Superlattice of three kinds of layer, with ε₁, ε₂, ε₃, ε₄, ε₅, ε₆ and ε₇

An infinite stack has layers of kinds A, B and C. A bracket is 1 if the layers that end at i match it, forwards or backwards, and 0 otherwise, where a dot matches any layer. The energy is the sum over i of w = ε₁[C] + ε₂[AB] + ε₃[AC] + ε₄[BC] + ε₅[ABA] + ε₆[ACB] + ε₇[C.C]. Bound the least energy per layer, E₀, over all sequences, for (ε₁, ε₂, ε₃, ε₄, ε₅, ε₆, ε₇) = (−2, 1, 2, 1, 2, −1, 2), (−2, 1, −1, 2, 2, 2, 2) and (2, 1, 1, −1, 1, −4, 1).

A sequence is a walk v → v′ on 9 states, the last two symbols, and w(x) is the cost of appending x. For any function u, u(v′) − u(v) telescopes, so E₀ ≥ min [w + u(v′) − u(v)] over all steps. Any cycle's mean cost is an upper bound, and the best u reaches the minimum mean cycle.

For (−2, 1, 2, 1, 2, −1, 2), no step is cheaper than appending C to AC, so E₀ ≥ −2. Howard's policy iteration chooses one step p from each state, at first the cheapest. It keeps the best cycle, reroutes the states that miss it, and solves u(v) = w − (cycle mean) + u(v′) along p. The next round takes the steps of least w + u(v′). The table gives each round's p, after rerouting, and its u.

v | w(A) | w(B) | w(C) | p₁ | u₁ | p₂ | u₂ | p₃ | u₃ | p₄ | u₄ | p₅ | u₅
AA | 0 | 1 | 0 | A | 0 | A | 0 | B | 3/2 | B | 3/2 | C | 1
AB | 3 | 0 | −1 | B | 1 | C | −1 | C | 0 | C | 0 | C | 0
AC | 2 | 0 | −2 | B | 1 | C | 0 | B | 1 | C | 1/2 | C | 1/2
BA | 0 | 1 | 0 | A | 0 | A | 0 | A | 2 | B | 3/2 | C | 1
BB | 1 | 0 | −1 | A | 1 | C | −1 | C | 0 | C | 0 | C | 0
BC | 1 | 1 | −2 | A | 1 | C | 0 | C | 1/2 | C | 1/2 | C | 1/2
CA | 0 | 1 | 2 | A | 0 | A | 0 | A | 2 | B | 3/2 | B | 3/2
CB | 1 | 0 | 1 | B | 1 | B | −1 | B | 1/2 | B | 1/2 | B | 1/2
CC | 2 | 1 | 0 | A | 2 | A | 2 | B | 2 | B | 2 | B | 2

Gaps are relative to the full range of the energy per layer, from the minimum to the maximum mean cycle, 5/2.
Round 1: repeating (A) gives E₀ ≤ 0. A worst step, AB → BC, gives E₀ ≥ −1 + 1 − 1 = −1, a gap of 40%.
Round 2: repeating (A) gives E₀ ≤ 0. The worst step, CC → CB, gives E₀ ≥ 1 − 1 − 2 = −2, a gap of 80%.
Round 3: repeating (CCBB) gives E₀ ≤ −1/2. A worst step, AC → CC, gives E₀ ≥ −2 + 2 − 1 = −1, a gap of 20%.
Round 4: repeating (CCBB) gives E₀ ≤ −1/2. A worst step, AA → AC, gives E₀ ≥ 1/2 − 3/2 = −1, a gap of 20%.
Round 5: repeating (CCBB) gives E₀ ≤ −1/2. Take u = u₅. Then no excess Δ = w + u(v′) − u(v) + 1/2 is negative:

v | u | Δ(A) | Δ(B) | Δ(C)
AA | 1 | 1/2 | 1/2 | 0
AB | 0 | 9/2 | 1/2 | 0
AC | 1/2 | 7/2 | 1/2 | 0
BA | 1 | 1/2 | 1/2 | 0
BB | 0 | 5/2 | 1/2 | 0
BC | 1/2 | 5/2 | 3/2 | 0
CA | 3/2 | 0 | 0 | 3/2
CB | 1/2 | 2 | 0 | 3/2
CC | 2 | 2 | 0 | 1/2

Δ vanishes along CC → CB → BB → BC → CC, which repeats (BBCC), so E₀ = (ε₁ + ε₄)/2 = −1/2. No other cycle ties. A cheapest fault, …(BBCC) C (BBCC)…, pays 1/2 on CC → CC. Now vary ε₂ alone. As E₀ is concave, certificates at the crossings and limits (not shown) prove the whole table.

a ground state | E₀ | range
(AB) | 1 + ε₂ | ε₂ ≤ −3
(ABB) | 2ε₂/3 | −3 ≤ ε₂ ≤ −3/2
(ABCCB) | (2ε₂ − 2)/5 | −3/2 ≤ ε₂ ≤ −1/4
(BBCC) | −1/2 | ε₂ ≥ −1/4

For (−2, 1, −1, 2, 2, 2, 2), no step is cheaper than appending C to AA, so E₀ ≥ −2 − 1 = −3.

v | w(A) | w(B) | w(C) | p₁ | u₁ | p₂ | u₂
AA | 0 | 1 | −3 | C | −5/3 | C | 0
AB | 3 | 0 | 0 | B | 2 | C | 3
AC | −1 | 4 | −2 | C | 0 | C | 3/2
BA | 0 | 1 | −3 | C | −5/3 | C | 0
BB | 1 | 0 | 0 | A | 2/3 | A | 5/2
BC | 1 | 2 | −2 | C | 0 | C | 3/2
CA | 0 | 1 | −1 | C | 1/3 | A | 3/2
CB | 1 | 0 | 2 | B | 2 | A | 5/2
CC | −1 | 2 | 0 | A | 2/3 | A | 2

Gaps are relative to the full range, 7/2.
Round 1: repeating (CAC) gives E₀ ≤ −4/3. The worst step, CB → BA, gives E₀ ≥ 1 − 5/3 − 2 = −8/3, a gap of 38%.
Round 2: repeating (CCAA) gives E₀ ≤ −3/2. Take u = u₂. Then no excess Δ = w + u(v′) − u(v) + 3/2 is negative:

v | u | Δ(A) | Δ(B) | Δ(C)
AA | 0 | 3/2 | 11/2 | 0
AB | 3 | 3/2 | 1 | 0
AC | 3/2 | 1/2 | 13/2 | 0
BA | 0 | 3/2 | 11/2 | 0
BB | 5/2 | 0 | 3/2 | 1/2
BC | 3/2 | 5/2 | 9/2 | 0
CA | 3/2 | 0 | 4 | 1/2
CB | 5/2 | 0 | 3/2 | 5/2
CC | 2 | 0 | 4 | 3/2

Δ vanishes along CC → CA → AA → AC → CC, which repeats (AACC), so E₀ = (ε₁ + ε₃)/2 = −3/2. No other cycle ties. A cheapest fault, …(AACC) ACC (AACC)…, pays 1/2 on CA → AC. Now vary ε₃ alone.

a ground state | E₀ | range
(AC) | ε₃ | ε₃ ≤ −2
(AACC) | (ε₃ − 2)/2 | −2 ≤ ε₃ ≤ 2
(A) | 0 | ε₃ ≥ 2

For (2, 1, 1, −1, 1, −4, 1), no step is cheaper than appending B to AC, so E₀ ≥ −1 − 4 = −5.

v | w(A) | w(B) | w(C) | p₁ | u₁ | p₂ | u₂ | p₃ | u₃
AA | 0 | 1 | 3 | A | 0 | C | 18/5 | C | 0
AB | 2 | 0 | 1 | C | −2 | C | 19/5 | C | 0
AC | 1 | −5 | 2 | B | −7 | B | 0 | B | −11/3
BA | 0 | 1 | 3 | A | 0 | C | 18/5 | C | 0
BB | 1 | 0 | 1 | C | −2 | C | 19/5 | C | 0
BC | −3 | −1 | 2 | A | −3 | A | 11/5 | A | −5/3
CA | 0 | 1 | 4 | A | 0 | C | 23/5 | A | 2/3
CB | 1 | 0 | 2 | B | −2 | B | 22/5 | B | 2/3
CC | 1 | −1 | 3 | B | −3 | B | 4 | B | 1/3

Gaps are relative to the full range, 11/3.
Round 1: repeating (A) gives E₀ ≤ 0. A worst step, AA → AC, gives E₀ ≥ 3 − 7 = −4, a gap of 109%.
Round 2: repeating (BBCAC) gives E₀ ≤ −3/5. The worst step, CA → AA, gives E₀ ≥ 18/5 − 23/5 = −1, a gap of 11%.
Round 3: repeating (CBBCAA) gives E₀ ≤ −2/3. Take u = u₃. Then no excess Δ = w + u(v′) − u(v) + 2/3 is negative:

v | u | Δ(A) | Δ(B) | Δ(C)
AA | 0 | 2/3 | 5/3 | 0
AB | 0 | 8/3 | 2/3 | 0
AC | −11/3 | 6 | 0 | 20/3
BA | 0 | 2/3 | 5/3 | 0
BB | 0 | 5/3 | 2/3 | 0
BC | −5/3 | 0 | 2 | 14/3
CA | 2/3 | 0 | 1 | 1/3
CB | 2/3 | 1 | 0 | 1/3
CC | 1/3 | 2 | 0 | 11/3

Δ vanishes along BC → CA → AA → AC → CB → BB → BC, which repeats (AACBBC), so E₀ = (ε₁ + ε₃ + ε₄ + ε₆)/3 = −2/3. No other cycle ties. A cheapest fault, …(AACBBC) AACBC (AACBBC)…, pays 1/3 on CB → BC. Now vary ε₄ alone.

a ground state | E₀ | range
(BC) | (3 + 2ε₄)/2 | ε₄ ≤ −3
(ACBC) | ε₄/2 | −3 ≤ ε₄ ≤ −2
(AACBBC) | (ε₄ − 1)/3 | −2 ≤ ε₄ ≤ 1
(A) | 0 | ε₄ ≥ 1